Keeping one direction of a positive remainder for a sum of exponentials

(a) A particle in three dimensions has H = −∇² + V with V = −20e^(−r) + 4e^(−3r) (ħ²/2m = 1). E₀ is its lowest energy. Compare V with a solvable potential, then improve that bound by the Cauchy–Schwarz inequality.
(b) As in (a), with V = −36e^(−r) + 4e^(−3r).

Bounds are rounded outwards (lower ones down, upper ones up). Percentages come from the rounded numbers as printed.

(a) The ground state has no node, so work among s states. On u = rψ, with u(0) = 0, H acts as −u″ + Vu. Put z = 1 − e^(−r) ∈ (0, 1), so that z′ = 1 − z and V = −16 + 8z + 12z² − 4z³.

With the Hulthén potential V₀ = −3/z, H₀ has levels eₙ = −(3 + (n + 1)²)²/(2n + 2)² while (n + 1)² < 3, and a continuum from −3. It has φ = z e^(−r) at energy e₀ = −4 and a gap Δ = 1 above it. The remainder P = V − V₀ + 4 is nonnegative,
  z(V − V₀ + 4) = 3 − 12z + 8z² + 12z³ − 4z⁴ = (z − 1/2)²[z(8 − 4z) + 8] + 9(z − 1/3)² ≥ 0
and dropping it gives E₀ ≥ −4 − 4 = −8.

Keep instead P ≥ |Pφ⟩⟨Pφ|/⟨P⟩ and H₀ ≥ e₀ + Δ(1 − |φ⟩⟨φ|). Their sum exceeds e₀ by at least the lower eigenvalue δ of a 2 × 2 matrix on the span of φ and Pφ, with trace Δ + ⟨P²⟩/⟨P⟩ and determinant Δ⟨P⟩. Averaging over the normalized φ², ⟨zⁿ⁺¹⟩/⟨zⁿ⟩ = (n + 3)/(n + 5), so ⟨1/z²⟩ = 6, ⟨1/z⟩ = 2, ⟨z⟩ = 3/5, ⟨z²⟩ = 2/5, ⟨z³⟩ = 2/7, ⟨z⁴⟩ = 3/14, ⟨z⁵⟩ = 1/6 and ⟨z⁶⟩ = 2/15. Then
  ⟨P⟩ = ⟨3/z − 12 + 8z + 12z² − 4z³⟩ = 6 − 12 + 24/5 + 24/5 − 8/7 = 86/35
  ⟨P²⟩ = ⟨9/z² − 72/z + 192 − 120z − 248z² + 288z³ + 80z⁴ − 96z⁵ + 16z⁶⟩ = 54 − 144 + 192 − 72 − 496/5 + 576/7 + 120/7 − 16 + 32/15 = 1718/105
  trace = 1 + (1718/105)/(86/35) = 988/129 and determinant = 86/35
so E₀ ≥ −8 + δ = −8 + 494/129 − √((494/129)² − 86/35) > −7.665. From above, φ itself gives E₀ ≤ −8 + 86/35 = −194/35 < −5.542.

Take u = (1 + 5z)φ with φ = z e^(−2r), so that u′/φ = 1/z + 7 − 20z. Averaging over the normalized φ², ⟨zⁿ⁺¹⟩/⟨zⁿ⟩ = (n + 3)/(n + 7), so ⟨1/z²⟩ = 15, ⟨1/z⟩ = 3, ⟨z⟩ = 3/7, ⟨z²⟩ = 3/14, ⟨z³⟩ = 5/42, ⟨z⁴⟩ = 1/14 and ⟨z⁵⟩ = 1/22. Then
  norm = ⟨1 + 10z + 25z²⟩ = 1 + 30/7 + 75/14 = 149/14
  kinetic = ⟨1/z² + 14/z + 9 − 280z + 400z²⟩ = 15 + 42 + 9 − 120 + 600/7 = 222/7
  potential = ⟨−16 − 152z − 308z² + 316z³ + 260z⁴ − 100z⁵⟩ = −16 − 456/7 − 66 + 790/21 + 130/7 − 50/11 = −22060/231
and E₀ ≤ (222/7 − 22060/231)/(149/14) = −29468/4917 < −5.993.

So −7.665 ≤ E₀ ≤ −5.993, a gap of 28% of the binding energy. Numerically (uncertified) E₀ ≈ −6.0212. On the same scale the lower bounds −8.000 and −7.665 miss it by 33% and 27%, and the upper bounds −5.542 and −5.993 by 8.0% and 0.47%. The projection recovers 17% of what dropping P lost. Temple's inequality can't use this φ and this gap, because ⟨P⟩ ≥ Δ.

(b) Put z = 1 − e^(−r) ∈ (0, 1), so that z′ = 1 − z and V = −32 + 24z + 12z² − 4z³.

With the Hulthén potential V₀ = −4/z, H₀ has levels eₙ = −(4 + (n + 1)²)²/(2n + 2)² while (n + 1)² < 4, and a continuum from −4. It has φ = z e^(−3r/2) at energy e₀ = −25/4 and a gap Δ = 9/4 above it. The remainder P = V − V₀ + 12 is nonnegative,
  z(V − V₀ + 12) = 4 − 20z + 24z² + 12z³ − 4z⁴ = (z − 1/3)²[z(28/3 − 4z) + 92/3] + (16/27)(1 − z) ≥ 0
and dropping it gives E₀ ≥ −25/4 − 12 = −73/4.

Averaging over the normalized φ², ⟨zⁿ⁺¹⟩/⟨zⁿ⟩ = (n + 3)/(n + 6), so ⟨1/z²⟩ = 10, ⟨1/z⟩ = 5/2, ⟨z⟩ = 1/2, ⟨z²⟩ = 2/7, ⟨z³⟩ = 5/28, ⟨z⁴⟩ = 5/42, ⟨z⁵⟩ = 1/12 and ⟨z⁶⟩ = 2/33. Then
  ⟨P⟩ = ⟨4/z − 20 + 24z + 12z² − 4z³⟩ = 10 − 20 + 12 + 24/7 − 5/7 = 33/7
  ⟨P²⟩ = ⟨16/z² − 160/z + 592 − 864z + 64z² + 736z³ − 48z⁴ − 96z⁵ + 16z⁶⟩ = 160 − 400 + 592 − 432 + 128/7 + 920/7 − 40/7 − 8 + 32/33 = 1880/33
  trace = 9/4 + (1880/33)/(33/7) = 62441/4356 and determinant = 297/28
so E₀ ≥ −73/4 + δ = −73/4 + 62441/8712 − √((62441/8712)² − 297/28) > −17.47. From above, φ itself gives E₀ ≤ −73/4 + 33/7 = −379/28 < −13.53.

Take u = (1 + 5z)φ with φ = z e^(−5r/2), so that u′/φ = 1/z + 13/2 − 45z/2. Averaging over the normalized φ², ⟨zⁿ⁺¹⟩/⟨zⁿ⟩ = (n + 3)/(n + 8), so ⟨1/z²⟩ = 21, ⟨1/z⟩ = 7/2, ⟨z⟩ = 3/8, ⟨z²⟩ = 1/6, ⟨z³⟩ = 1/12, ⟨z⁴⟩ = 1/22 and ⟨z⁵⟩ = 7/264. Then
  norm = ⟨1 + 10z + 25z²⟩ = 1 + 15/4 + 25/6 = 107/12
  kinetic = ⟨1/z² + 13/z − 11/4 − 585z/2 + 2025z²/4⟩ = 21 + 91/2 − 11/4 − 1755/16 + 675/8 = 615/16
  potential = ⟨−32 − 296z − 548z² + 716z³ + 260z⁴ − 100z⁵⟩ = −32 − 111 − 274/3 + 179/3 + 130/11 − 175/66 = −331/2
and E₀ ≤ (615/16 − 331/2)/(107/12) = −57/4 = −14.25.

So −17.47 ≤ E₀ ≤ −14.25, a gap of 22% of the binding energy. Numerically (uncertified) E₀ ≈ −14.342. On the same scale the lower bounds −18.25 and −17.47 miss it by 27% and 22%, and the upper bounds −13.53 and −14.25 by 5.7% and 0.64%. The projection recovers 20% of what dropping P lost. Temple's inequality can't use this φ and this gap, because ⟨P⟩ ≥ Δ.